Lowest level of a nonomino with repulsive, free and hard walls

· · A ·
B C D ·
E F G H
· I · ·

In the union of these 9 unit squares, a particle has the energy ∫|∇ψ|² + ∮αψ², so that ∂ψ/∂n + αψ = 0 on the boundary. Here α = ∞ (hard, ψ = 0) along the right of AD; α = 0 (free, or Neumann) along the left of I and the bottom of GH; and α = 5 on every other wall. Bound the lowest eigenvalue λ, in the continuum. Also bound s = ∫ψ² over the walls with α = 5, for the normalized ground state.

Bounds are rounded outwards (lower ones down, upper ones up). Gaps and the bounds on s come from the printed numbers.

Along a straight run of squares, the energy per unit probability is at least the lowest level of an interval with the same length and end coefficients.

direction | runs | length | α at the ends | level ≥
along x | A | 1 | 5, ∞ | 7.041
along x | BCD | 3 | 5, ∞ | 0.965
along x | EFGH | 4 | 5, 5 | 0.510
along x | I | 1 | 0, 5 | 1.726
along y | ADG | 3 | 0, 5 | 0.241
along y | BE | 2 | 5, 5 | 1.726
along y | CFI | 3 | 5, 5 | 0.856
along y | H | 1 | 0, 5 | 1.726

No square's two runs are cheaper than G's, so slicing gives λ ≥ 0.751.

From above, try a piecewise bilinear ψ with these corner values:

 ·  · −1  0  ·
 1  4  4  0  ·
 4 18 20  0  1
 0 10 11 16  2
 ·  4 −1  ·  ·

Summed over A to I, ∫|∇ψ|² = (76 + 988 + 1360 + 1504 + 1096 + 448 + 1036 + 912 + 546)/6 = 3983/3 and ∫ψ² = (52 + 2104 + 5440 + 1984 + 2848 + 8056 + 5332 + 1212 + 1560)/36 = 7147/9. The integral of ψ² is 352/3 where α = 5. So λ ≤ 17229/7147 ≤ 2.411.

Hersch's method gives each shared edge its own number p, and adds p∫ψ² over that edge to the energy on one side and −p∫ψ² on the other, which changes nothing in total. Each square then separates into intervals with these Robin coefficients at their ends (α at walls), and λ is at least the lowest square's level. The table gives each interval's two coefficients and its ground state, with rounded constants and coordinates measured within the square, and adds up the exact levels, each rounded down.

square | x ends: ground state | y ends: ground state | level ≥
A | (5, ∞): sin(2.65(1−x)) | (−2.3, 5): sinh(2.28(1−y) + 0.49) | 7.041 − 5.209 = 1.832
B | (5, −0.7): sin(0.570x + 0.11) | (−0.2, 5): sin(1.17(1−y) + 0.23) | 0.324 + 1.372 = 1.696
C | (0.7, 0.1): cos(0.825x − 0.70) | (−0.4, 5): sin(0.992(1−y) + 0.20) | 0.679 + 0.983 = 1.662
D | (−0.1, ∞): sin(1.50(1−x)) | (−1, 2.3): sinh(0.841(1−y) + 0.38) | 2.263 − 0.708 = 1.555
E | (5, −1): sinh(0.660x + 0.13) | (5, 0.2): sin(1.43y + 0.28) | −0.436 + 2.047 = 1.611
F | (1, −0.2): cos(0.686x − 0.97) | (0.9, 0.4): cos(1.06y − 0.70) | 0.470 + 1.129 = 1.599
G | (0.2, 0.9): cos(0.959x − 0.21) | (0, 1): cos(0.860y) | 0.919 + 0.740 = 1.659
H | (−0.9, 5): sinh(0.412(1−x) + 0.083) | (0, 5): cos(1.31y) | −0.171 + 1.726 = 1.555
I | (0, 5): cos(1.31x) | (5, −0.9): sinh(0.412y + 0.083) | 1.726 − 0.171 = 1.555

Hence λ ≥ 1.555, set by D, H and I. Subdividing tightens this. Each row below uses the optimal p on its grid for the lower bound, and Rayleigh–Ritz with piecewise biquadratic functions for the upper one. Graded parts grow as 1:3:5:… from both ends.

parts per side | numbers p | functions | lower | upper | gap/upper | time
1 | 10 | 48 | 1.622 | 1.930 | 16% | 6 ms
2 equal | 56 | 168 | 1.720 | 1.883 | 8.7% | 10 ms
4 graded | 256 | 624 | 1.791 | 1.850 | 3.2% | 30 ms
8 graded | 1088 | 2400 | 1.820 | 1.841 | 1.1% | 90 ms
16 graded | 4480 | 9408 | 1.8307 | 1.8380 | 0.40% | 0.4 s

If α = 5 is changed to β, the old ground state shows that the new level is at most 1.8380 + (β − 5)s.

β | lower | upper | hence
2.5 | 1.5374 | 1.5474 | s ≤ 0.121
4.5 | 1.788 | 1.800 | s ≤ 0.100
5.5 | 1.861 | 1.873 | s ≥ 0.0460
7.5 | 1.960 | 1.973 | s ≥ 0.0488

The best biquadratic trial state has s = 0.0726, with 25.1% along the right of I, 23.8% along the top of BC, 17.7% along the bottom of E, 10.3% along the left of BE and 23.1% along the other five.